Electrons at fillings 1/6, 2/7 and 1/2 of a Landau level that is 75% n = 1 and 25% n = 0, with Yukawa repulsion

Spin-polarized electrons on the infinite plane are confined to a Landau level that is 75% n = 1 and 25% n = 0, with ν particles per flux quantum. Lengths are in magnetic lengths ℓ, and energies in e²/ℓ. The pair potential is v(r) = exp(−r)/r, with transform v̂(k) = 2π/√(k² + 1). The level's form factor is F = 1 − (3/8)x, with x = k². We bound ε, the least interaction energy per particle less the uniform mean field, in this projected model.

Bounds are rounded outwards: lower ones and their terms down, and upper ones (the trial states' energies) up. Gaps and percentages come from the printed numbers.

The guiding centres Rⱼ have a structure factor s = ⟨|Σⱼ exp(ik·Rⱼ)|²⟩/N ≥ 0, averaged over angles and without the mean density's peak. Write x = k² and [f] = ∫s f exp(−x/2) dx. A particle has on average aₘ = 2ν − 2(−1)ᵐ + [Lₘ] ≥ 0 partners of relative angular momentum m, with Laguerre's Lₘ(x). The statistics make aₘ = 0 for even m. With U = (1 − (3/8)x)² v̂/(4π), ε = ε₀ + [U]/2, where ε₀ = −½∫U exp(−x/2) dx = −0.185670, rounded down. Since s ≥ 0, any W ≤ U has [W] ≤ [U]. A certificate is a W whose moment the constraints bound from below. Interval arithmetic proves each inequality for all x > 0.

Those are the pair constraints. For three-fermion operators O, ⟨O†O + OO†⟩ ≥ 0 gives matrix conditions on the same unknowns. T2 is for a pair with odd m and a hole with angular momentum j about it, up to some m + j. Its diagonal is aₘ/4 + [ψ] ≥ 1, where ψ = 2(i!/(i + l)!) xˡ Lᵢ⁽ˡ⁾(x)² exp(−x/2), i = min(m, j) and l = |m − j|. T1 is for three particles, up to some total angular momentum, and starts with 3a₁ + a₃ ≥ 16 − 16/(3ν).

ν = 1/6. Use T2 for m = 3 and j = 5, with ψ = (1/10)x²(10 − 10x + (5/2)x² − (1/6)x³)² exp(−x/2).
W = 0.17L₀ + 0.081L₁ + 0.07L₂ + 0.012L₃ + 0.004ψ = 0.333 − 0.257x + 0.106x²/2 − 0.012x³/6 + 0.004ψ ≤ U

x | 0.5 | 1 | 1.6 | 4 | 7.3 | 10 | 14.1
U | 0.2695 | 0.1381 | 0.0496 | 0.0559 | 0.5239 | 1.140 | 2.365
W | 0.2199 | 0.1283 | 0.0493 | 0.0254 | 0.5193 | 1.075 | 2.346

So [W] = 0.298 − 0.666ν + 0.081a₁ + 0.011a₃ + 0.004(a₃/4 + [ψ] − 1), and ε ≥ −0.185670 + 0.093500 = −0.092170.

ν = 2/7.
W = 0.1428L₀ + 0.0605L₁ + 0.0619L₂ + 0.0086L₃ = 0.2738 − 0.2101x + 0.0877x²/2 − 0.0086x³/6 ≤ U

x | 0.5 | 1 | 2.2 | 4 | 8.5 | 15
U | 0.2695 | 0.1381 | 0.0086 | 0.0559 | 0.7763 | 2.674
W | 0.1795 | 0.1061 | 0.0086 | 0.0433 | 0.7759 | 2.151

So [W] = 0.2712 − 0.5476ν + 0.0605a₁ + 0.0086a₃, and ε ≥ −0.18567 + 0.05737 = −0.12830.

ν = 1/2. Use T2 for m = 1 and j = 3, with ψ = (1/3)x²(3 − x)² exp(−x/2). The optimum with pair constraints alone violates it, with a₁/4 + [ψ] = 0.796.
W = 0.05207L₀ + 0.0177325L₁ + 0.03509L₂ + 0.0047L₃ − 0.00001L₄ + 0.01453ψ = 0.1095825 − 0.1019725x + 0.04913x²/2 − 0.00466x³/6 − 0.00001x⁴/24 + 0.01453ψ ≤ U

x | 0.5 | 1 | 2 | 3.2 | 5 | 7 | 10 | 15
U | 0.2695 | 0.1381 | 0.0180 | 0.0098 | 0.1563 | 0.4668 | 1.140 | 2.674
W | 0.0705 | 0.0431 | 0.0048 | 0.0097 | 0.1563 | 0.4467 | 0.9254 | 1.552

So [W] ≥ 0.05944 + 0.01453(a₁/4 + [ψ] − 1) + 0.0047(3a₁ + a₃ − 16/3), and ε ≥ −0.18567 + 0.02972 = −0.15595.

Upper bounds come from Hartree–Fock states. Uniform occupation gives νε₀, and each density wave adds its direct energy less its exchange. Laughlin's 1/p state has aₘ = 0 for m < p, so its energy is at most the largest that the constraints then allow. Each crystal starts as named and is iterated towards self-consistency, which changes its pattern where marked. One crystal with nearly the same aₘ as another is left out.

State | ν = 1/6 | ν = 2/7 | ν = 1/2
uniform occupation | −0.03094 | −0.0530 | −0.0928
stripes | −0.06749 (period 4.8) | −0.0966 (period 4.3) | −0.1281 (period 4.1)
triangular Wigner crystal | −0.07845 | −0.1098 | −0.1302
triangular crystal of 2-particle bubbles | −0.07305 (relaxed to a honeycomb) | −0.0784 | −0.1270
Laughlin fluid | −0.06541 (1/5 with quasiholes) | −0.0825 (1/3 with quasiholes) | –
triangular crystal of 3-particle bubbles | – | – | −0.1172
domains of Laughlin's 1/3 and 2/3 | – | – | −0.1050

Optimized lower bounds follow, first from the pair constraints up to a given m, and last with one group of them left out.

Constraints | ν = 1/6 | ν = 2/7 | ν = 1/2 | Time
s ≥ 0 alone | −0.18567 | −0.1857 | −0.1857 | –
m ≤ 1 | −0.18342 | −0.1857 | −0.1857 | 0.03 s
m ≤ 3 | −0.09162 | −0.1283 | −0.1621 | 0.04 s
m ≤ 5 | −0.08293 | −0.1270 | −0.1579 | 0.05 s
m ≤ 7 | −0.08130 | −0.1265 | −0.1575 | 0.06 s
m ≤ 11 | −0.08107 | −0.1262 | −0.1574 | 0.1 s
m ≤ 15 | −0.08104 | −0.1261 | −0.1574 | 0.2 s
m ≤ 19 | −0.08101 | −0.1260 | −0.1573 | 0.1 s
pairs and T1 to 15 | −0.08101 | −0.1260 | −0.1494 | 0.2 s
pairs and T2 to 4 | −0.08101 | −0.1260 | −0.1561 | 0.1 s
pairs and T2 to 10 | −0.08098 | −0.1214 | −0.1474 | 0.4 s
pairs and T1 to 15 and T2 to 16 | −0.08091 | −0.1205 | −0.1464 | 1.3 s
m ≤ 19 without the statistics' zeros | −0.08103 | −0.1267 | −0.1598 | –
m ≤ 19 without aₘ ≥ 0 | −0.13866 | −0.1454 | −0.1575 | –

With gaps relative to the best trial state's gain over uniform occupation:
At ν = 1/6, −0.08091 ≤ ε ≤ −0.07845 (5.2%); T1 and T2 close 3.9% of the gap that pairs leave.
At ν = 2/7, −0.1205 ≤ ε ≤ −0.1098 (19%); T1 and T2 close 34% of the gap that pairs leave.
At ν = 1/2, −0.1464 ≤ ε ≤ −0.1302 (43%); T1 and T2 close 40% of the gap that pairs leave.

The first amplitudes at the relaxations' optima are uncertified, and 0 means under 0.0005.

m | 1 | 3 | 5 | 7
pseudopotential Vₘ | 0.111 | 0.0320 | 0.00826 | 0.00301
ν = 1/6: aₘ with pair constraints | 0 | 0 | 0 | 0
with T1 and T2 | 0 | 0 | 0 | 0
in the best trial state | 0.002 | 0.05 | 0.29 | 0.81
ν = 2/7: aₘ with pair constraints | 0 | 0 | 2.73 | 3.58
with T1 and T2 | 0 | 0.49 | 2.73 | 1.47
in the best trial state | 0.13 | 0.89 | 1.81 | 1.74
ν = 1/2: aₘ with pair constraints | 0.27 | 4.05 | 2.69 | 0
with T1 and T2 | 0.71 | 3.20 | 2.04 | 1.28
in the best trial state | 1.17 | 2.58 | 1.99 | 1.50